Quantum bond vibrations in a C₁₈H₁₂⁺ skeleton with one five-membered ring, two six-membered rings and one seven-membered ring

In a Su–Schrieffer–Heeger model without Coulomb terms, 17 π electrons in all, each of spin ½, move on 18 carbon atoms, bonded along 1–2–3–4–5–6–7–8–9–10–11–12–13–14–1, 4–12, 5–18–17–16–15–6, 7–11. The one-electron matrix h has −t on each of the 21 bonds, and each t is the coordinate of its own untruncated oscillator, with the potential (t − 1)²/κ and the quantum ω. In units of an unstrained bond's hopping, κ = 0.4 and ω = 0.05. Enclose the ground energy E, counted from the free oscillators' zero-point energy.

Bounds are rounded outwards (lower ones down, upper ones up), and both terms of a bond's energy are rounded so as to lower it. The tables' gaps come from the printed numbers.

At t = 1, det(x + h) = (x⁹ − 3x⁸ − 6x⁷ + 21x⁶ + 9x⁵ − 46x⁴ + x³ + 33x² − 4x − 5)(x⁹ + 3x⁸ − 6x⁷ − 21x⁶ + 9x⁵ + 44x⁴ − 3x³ − 31x² + 5). The occupied Hückel levels are −2.537, −1.970, −1.969, −1.449, −1.336, −1.183, −0.933, −0.580, −0.466, the last singly, which before rounding give −24.382. A Lewis structure that doubles 1–14, 2–3, 4–5, 6–7, 8–9, 10–11, 12–13, 15–16, at t = 1.4, gives E ≤ −8·2.4 = −19.2.

At any geometry the electrons' energy is at least −tr|X| − μ, with X = h − μ, and tr|X| ≤ tr(A + XA⁻¹X)/2 for every matrix A > 0. That is quadratic in the t's, so H lies above a set of softened harmonic oscillators. For μ = 0 and a diagonal A, each atom adds −A/2. A bond gains −ct², with c the mean of 1/A on its two atoms, and its ground energy is −c/(1 − κc) + (ω/2)(√(1 − κc) − 1).
A = 1.9, as in McClelland's bound, gives E ≥ −18·0.95 − 21(0.6667 + 0.0028) = −31.1595. Better, take A = 1.8 on the twelve atoms with two bonds and 2.1 on the six atoms with three bonds:
nine bonds of type 2–2: c = 5/9, 1 − κc = 7/9, energy −0.7143 − 0.003
six bonds of type 2–3: c = 65/126, 1 − κc = 50/63, energy −0.65 − 0.0028
six bonds of type 3–3: c = 10/21, 1 − κc = 17/21, energy −0.5883 − 0.0026
So E ≥ −(12·1.8 + 6·2.1)/2 − 9·0.7173 − 6·0.6528 − 6·0.5909 = −31.0179.

From above, relaxing the bonds to t = 1 + κp, with p the bond order, moves the levels to −3.08, −2.45, −2.43, −1.79, −1.66, −1.47, −1.18, −0.75, −0.54, at an elastic cost of 2.892. From the unrounded levels, that determinant gives E ≤ −27.269, and mixing in states with one phonon and one electron–hole pair gives E ≤ −27.297 (0.1 s). The tables give upper minus lower bound relative to the upper bound's gain over Hückel, here 2.915. The choice A = |X|, with μ at the Fermi level, makes the inequality exact at one geometry, but here μ lies on the half-filled level, so |X| is singular. The first two rows are worked above, and the last bound is a separate certificate with a full matrix A.
A | E ≥ | gap
a number | −31.1595 | 133%
by number of bonds | −31.0179 | 128%
optimized (70 ms) | −27.510 | 7.3%

The optimized A leaves frequencies of 0.16 to 0.89 times ω. Against the determinant it loses 0.241, 42% of that in the potential's minimum and 58% in zero-point energy, while the phonon admixture gains 0.028. Uncertified:
bonds | relaxed t | mean t in the lower bound
1–2, 2–3 | 1.26 | 1.26
1–14 | 1.24 | 1.25
3–4, 5–18, 16–17 | 1.24 | 1.24
4–5 | 1.18 | 1.18
4–12 | 1.20 | 1.20
5–6 | 1.20 | 1.21
6–7 | 1.21 | 1.20
6–15 | 1.22 | 1.23
7–8 | 1.16 | 1.19
7–11, 10–11 | 1.22 | 1.21
8–9 | 1.30 | 1.27
9–10 | 1.22 | 1.24
11–12 | 1.19 | 1.19
12–13 | 1.23 | 1.23
13–14 | 1.27 | 1.27
15–16 | 1.29 | 1.28
17–18 | 1.28 | 1.27

one change | range of relaxed t | E ≥, optimized A | E ≤ | gap
ω = 0.03 | as above | −27.454 | −27.286 | 5.8%
ω = 0.3 | as above | −28.081 | −27.406 | 22%
ω = 0.5 | as above | −28.461 | −27.474 | 32%
ω = 1 | as above | −29.308 | −27.605 | 53%
κ = 0.1 | 1.04 to 1.07 | −25.191 | −25.111 | 11%
κ = 0.2 | 1.08 to 1.14 | −25.967 | −25.840 | 8.7%
κ = 0.3 | 1.13 to 1.22 | −26.739 | −26.569 | 7.8%
κ = 1.2 | 1.46 to 1.98 | −33.724 | −33.135 | 6.7%
κ = 1.5 | 1.57 to 2.25 | −36.075 | −35.335 | 6.8%